From DQ towards DQG, one inequality at a time: thymine (C₅H₆N₂O₂), (8e, 8o)

The model geometry is Cs, with these bond lengths in Å: C1–C2 1.49; C2–C3 1.34; C2–C5 1.46; C3–N1 1.37; C4–N1 1.38; C4–O1 1.21; C4–N2 1.37; C5–N2 1.39; C5–O2 1.21; C1–H1 1.09; C1–H2, C1–H3 1.09; C3–H4 1.08; N1–H5 1.01; N2–H6 1.01. Angles: C3–C2–C1 124°, C5–C2–C1 117°, N1–C3–C2 122°, N2–C5–C2 114°, O2–C5–C2 126°, O1–C4–N1 123°, H1–C1–C2 111°, H2–C1–C2 110°, H4–C3–C2 122°, H5–N1–C3 121°, H6–N2–C5 116°. Dihedrals: H2–C1–C2–C3 121°, N1–C3–C2–C1 180°, N2–C5–C2–C1 180°, O2–C5–C2–C1 0°, C4–N1–C3–C2 0°, O1–C4–N1–C3 180°, C3–C2–C1–H1 0°, C5–C2–C1–H1 180°, H4–C3–C2–C1 0°, H5–N1–C3–C2 180°, H6–N2–C5–C2 180°. H is the Coulomb Hamiltonian of 8 electrons in the 8 natural orbitals of a ¹A′ CASSCF/6-31G solution, with 29 inner orbitals (26 a′, 3 a″) kept full. This finite model is defined by its integrals in double precision, and its lower bounds say nothing about the continuum.

Orbitals (Cs labels; main atomic weights):
1 (a′): σ(C3–H4); H4 1s 43%, C3 2p 40%
2 (a″): π(C4–O1); O1 2p 58%, C4 2p 22%
3 (a″): π(C5–O2, C2–C5); O2 2p 39%, C5 2p 22%, O1 2p 14%
4 (a″): π(C2–C3); C2 2p 35%, C3 2p 33%, O2 2p 25%
5 (a″): π*(C2–C3); C3 2p 41%, C2 2p 22%, C5 2p 14%
6 (a″): π*(C–O, C–C); C5 2p 28%, C4 2p 21%, C2 2p 15%
7 (a″): π*(C–N, C–O, C–C); C4 2p 32%, C5 2p 13%, O1 2p 13%, non-valence 10%
8 (a′): σ*(C3–H4); H4 1s 55%, C3 2p 24%

The determinant Φ with occupations |22220000⟩ lies at −451.2961 hartree. E is H's lowest singlet eigenvalue, in millihartree (mEh) from there, and −E will be called the correlation energy. Starting from the DQ lower bound, how much does each short violated inequality of type G buy?

Energy bounds are rounded outwards (lower ones down, upper ones up). The gaps and percentages that follow come from the printed numbers.

⟨H⟩ is linear in the one- and two-electron density matrices (the moments), so its minimum under conditions that every state obeys is a lower bound, here certified in interval arithmetic. The minimizing moments are called the optimum. With annihilators a, occupations n = a†a and their total N, ⟨B†B⟩ ≥ 0 for any linear combination B of monomials aa (D), a†a† (Q) or a†a (G). The moments are spin-invariant, and obey the sum rules ⟨X(N − 8)⟩ = ⟨XS_z⟩ = 0 for X = 1 or a†a.

Full CI (924 ¹A′ functions) gives a state Ψ with the leading weights |22220000⟩ 0.897, |22202000⟩ 0.023, |22111100⟩ 0.013, |02220002⟩ 0.0074, |21120110⟩ 0.0067, |20220110⟩ 0.0059 and occupations 1.981, 1.953, 1.940, 1.912, 0.092, 0.061, 0.042, 0.019. Ψ proves E ≤ −104.98 and is numerically exact, so a lower bound's gap to that is its own slack. DQ gives E ≥ −628.2, a gap of 498% of the correlation energy, and DQG gives E ≥ −109.25 (4.1%, in 0.8 s). Each step below finds a few monomials that expose a violation in the last optimum, imposes the condition on all their combinations (a small block of its matrix), and minimizes again. Progress is given as a share of the way from DQ to DQG. Moments are uncertified, and those of the DQ optimum include the occupations 1.000, 1.000, 1.000, 1.000, 1.000, 1.000, 1.000, 1.000.

Step 1. The optimum violates G on orbitals 3 [π(C5–O2, C2–C5)], 6 [π*(C–O, C–C)] and 8 [σ*(C3–H4)]. Take B₁ = a†₆↑a₈↓ and B₂ = a†₃↑a₈↓.
rounded mean of | Ψ | DQ
B₁†B₁ = (1−n₆↑)n₈↓ = n₈↓ − n₆↑n₈↓ | 0.009 | −0.277
B₂†B₂ = (1−n₃↑)n₈↓ = n₈↓ − n₃↑n₈↓ | 0.000 | −0.293
B₁†B₂ = −n₈↓a†₃↑a₆↑ | 0.000 | −0.785
The last column's −0.293 for B₂ is already impossible, and the cross term makes it worse. For B = B₁ + B₂, ⟨B†B⟩ = −0.277 − 0.293 − 2×0.785 = −2.140, against 0.009 in Ψ. Then E ≥ −628.1, up by 0.1, and 0.02% of the way.

Step 2. The optimum violates G on orbitals 1 [σ(C3–H4)], 3 [π(C5–O2, C2–C5)] and 6 [π*(C–O, C–C)]. Take B₁ = a†₁↑a₆↑ and B₂ = a†₁↑a₃↑.
rounded mean of | Ψ | after step 1
B₁†B₁ = (1−n₁↑)n₆↑ = n₆↑ − n₁↑n₆↑ | 0.000 | −0.096
B₂†B₂ = (1−n₁↑)n₃↑ = n₃↑ − n₁↑n₃↑ | 0.009 | −0.104
B₁†B₂ = (1 − n₁↑)a†₆↑a₃↑ | 0.000 | −0.600
The last column's −0.104 for B₂ is already impossible, and the cross term makes it worse. For B = B₁ + B₂, ⟨B†B⟩ = −0.096 − 0.104 − 2×0.600 = −1.400, against 0.009 in Ψ. Then E ≥ −628.1, with no visible gain.

Step 3. The optimum violates G on orbitals 1 [σ(C3–H4)], 3 [π(C5–O2, C2–C5)] and 6 [π*(C–O, C–C)]. Take B₁ = a†₁↑a₆↓ and B₂ = a†₁↑a₃↓.
rounded mean of | Ψ | after step 2
B₁†B₁ = (1−n₁↑)n₆↓ = n₆↓ − n₁↑n₆↓ | 0.000 | −0.068
B₂†B₂ = (1−n₁↑)n₃↓ = n₃↓ − n₁↑n₃↓ | 0.009 | −0.068
B₁†B₂ = (1 − n₁↑)a†₆↓a₃↓ | 0.000 | −0.568
The last column's −0.068 for B₁ is already impossible, and the cross term makes it worse. For B = B₁ + B₂, ⟨B†B⟩ = −0.068 − 0.068 − 2×0.568 = −1.272, against 0.009 in Ψ. Then E ≥ −617.8, up by 10.3, and 2.0% of the way.

Step 4. The optimum violates G on orbitals 1 [σ(C3–H4)], 2 [π(C4–O1)] and 8 [σ*(C3–H4)]. Take B₁ = a†₂↑a₈↑ and B₂ = a†₂↑a₁↑.
rounded mean of | Ψ | after step 3
B₁†B₁ = (1−n₂↑)n₈↑ = n₈↑ − n₂↑n₈↑ | 0.000 | −0.002
B₂†B₂ = n₁↑(1−n₂↑) = n₁↑ − n₁↑n₂↑ | 0.023 | −0.068
B₁†B₂ = (1 − n₂↑)a†₈↑a₁↑ | 0.000 | −0.444
The last column's −0.068 for B₂ is already impossible, and the cross term makes it worse. For B = B₁ + B₂, ⟨B†B⟩ = −0.002 − 0.068 − 2×0.444 = −0.958, against 0.023 in Ψ. Then E ≥ −614.2, up by 3.6, and 2.7% of the way.

Step 5. The optimum violates G on orbitals 4 [π(C2–C3)], 6 [π*(C–O, C–C)] and 7 [π*(C–N, C–O, C–C)]. Take B₁ = a†₄↑a₇↓ and B₂ = a†₄↑a₆↓.
rounded mean of | Ψ | after step 4
B₁†B₁ = (1−n₄↑)n₇↓ = n₇↓ − n₄↑n₇↓ | 0.004 | 0.015
B₂†B₂ = (1−n₄↑)n₆↓ = n₆↓ − n₄↑n₆↓ | 0.009 | 0.001
B₁†B₂ = (1 − n₄↑)a†₇↓a₆↓ | 0.004 | 0.432
In the last column the cross term's size exceeds the Cauchy–Schwarz limit √(0.015×0.001) = 0.004. For B = B₁ − B₂, ⟨B†B⟩ = 0.015 + 0.001 − 2×0.432 = −0.848, against 0.005 in Ψ. Then E ≥ −613.8, up by 0.4, and 2.8% of the way.

Step 6. The optimum violates G on orbitals 2 [π(C4–O1)], 4 [π(C2–C3)] and 5 [π*(C2–C3)]. Take B₁ = a†₄↑a₅↑ and B₂ = a†₄↑a₂↑.
rounded mean of | Ψ | after step 5
B₁†B₁ = (1−n₄↑)n₅↑ = n₅↑ − n₄↑n₅↑ | 0.032 | 0.096
B₂†B₂ = n₂↑(1−n₄↑) = n₂↑ − n₂↑n₄↑ | 0.043 | −0.133
B₁†B₂ = (1 − n₄↑)a†₅↑a₂↑ | 0.000 | 0.453
The last column's −0.133 for B₂ is already impossible, and the cross term makes it worse. For B = B₁ − B₂, ⟨B†B⟩ = 0.096 − 0.133 − 2×0.453 = −0.943, against 0.075 in Ψ. Then E ≥ −613.7, up by 0.1, and 2.8% of the way.

Step 7. The optimum violates G on orbitals 1 [σ(C3–H4)], 2 [π(C4–O1)], 6 [π*(C–O, C–C)] and 8 [σ*(C3–H4)]. Take B₁ = a†₆↑a₁↓ and B₂ = a†₂↑a₈↓.
rounded mean of | Ψ | after step 6
B₁†B₁ = n₁↓(1−n₆↑) = n₁↓ − n₁↓n₆↑ | 0.960 | 0.171
B₂†B₂ = (1−n₂↑)n₈↓ = n₈↓ − n₂↑n₈↓ | 0.000 | 0.087
B₁†B₂ = a†₁↓a₆↑a†₂↑a₈↓ = a†₁↓a†₂↑a₈↓a₆↑ | 0.003 | 0.422
For B = B₁ − B₂, the last column gives ⟨B†B⟩ = 0.171 + 0.087 − 2×0.422 = −0.586, against 0.954 in Ψ. Then E ≥ −611.4, up by 2.3, and 3.2% of the way.

Step 8. The optimum violates G on orbitals 5 [π*(C2–C3)], 7 [π*(C–N, C–O, C–C)] and 8 [σ*(C3–H4)]. Take B₁ = a†₅↑a₈↓ and B₂ = a†₇↑a₈↓.
rounded mean of | Ψ | after step 7
B₁†B₁ = (1−n₅↑)n₈↓ = n₈↓ − n₅↑n₈↓ | 0.008 | 0.172
B₂†B₂ = (1−n₇↑)n₈↓ = n₈↓ − n₇↑n₈↓ | 0.009 | −0.017
B₁†B₂ = −n₈↓a†₇↑a₅↑ | 0.000 | −0.376
The last column's −0.017 for B₂ is already impossible, and the cross term makes it worse. For B = B₁ + B₂, ⟨B†B⟩ = 0.172 − 0.017 − 2×0.376 = −0.597, against 0.017 in Ψ. Then E ≥ −610.8, up by 0.6, and 3.4% of the way.

Step 9. The optimum violates G on orbitals 1 [σ(C3–H4)], 3 [π(C5–O2, C2–C5)], 7 [π*(C–N, C–O, C–C)] and 8 [σ*(C3–H4)]. Take B₁ = a†₁↑a₃↓ and B₂ = a†₈↑a₇↓.
rounded mean of | Ψ | after step 8
B₁†B₁ = (1−n₁↑)n₃↓ = n₃↓ − n₁↑n₃↓ | 0.009 | 0.182
B₂†B₂ = n₇↓(1−n₈↑) = n₇↓ − n₇↓n₈↑ | 0.020 | 0.172
B₁†B₂ = a†₃↓a₁↑a†₈↑a₇↓ = a†₃↓a†₈↑a₇↓a₁↑ | 0.000 | 0.470
In the last column the cross term's size exceeds the Cauchy–Schwarz limit √(0.182×0.172) = 0.177. For B = B₁ − B₂, ⟨B†B⟩ = 0.182 + 0.172 − 2×0.470 = −0.586, against 0.029 in Ψ. Then E ≥ −608.7, up by 2.1, and 3.8% of the way.

Step 10. The optimum violates G on orbitals 1 [σ(C3–H4)], 3 [π(C5–O2, C2–C5)], 7 [π*(C–N, C–O, C–C)] and 8 [σ*(C3–H4)]. Take B₁ = a†₈↑a₃↓ and B₂ = a†₁↑a₇↓.
rounded mean of | Ψ | after step 9
B₁†B₁ = n₃↓(1−n₈↑) = n₃↓ − n₃↓n₈↑ | 0.961 | 0.078
B₂†B₂ = (1−n₁↑)n₇↓ = n₇↓ − n₁↑n₇↓ | 0.000 | −0.082
B₁†B₂ = a†₃↓a₈↑a†₁↑a₇↓ = a†₁↑a†₃↓a₈↑a₇↓ | 0.004 | 0.282
The last column's −0.082 for B₂ is already impossible, and the cross term makes it worse. For B = B₁ − B₂, ⟨B†B⟩ = 0.078 − 0.082 − 2×0.282 = −0.568, against 0.953 in Ψ. Then E ≥ −607.0, up by 1.7, and 4.1% of the way.

Some later steps, taken in the same way:
step | type | the block's lowest eigenvalue | E ≥ | of the way | gap over −E
15 | G | −0.21 | −597.8 | 5.9% | 469%
20 | G | −0.28 | −593.6 | 6.7% | 465%
30 | G | −0.17 | −586.6 | 8.0% | 459%
40 | G | −0.20 | −580.0 | 9.3% | 452%

At step 10, withdrawing the block of step 1, 2, 3, 4, 5, 6, 7, 8, 9 or 10 would cost 6.2, under 0.1, 4.6, 3.1, 0.3, 0.1, 4.8, 0.6, 1.8 or 1.7 mEh. After step 40, the whole matrix still has an eigenvalue of −3.0 in G.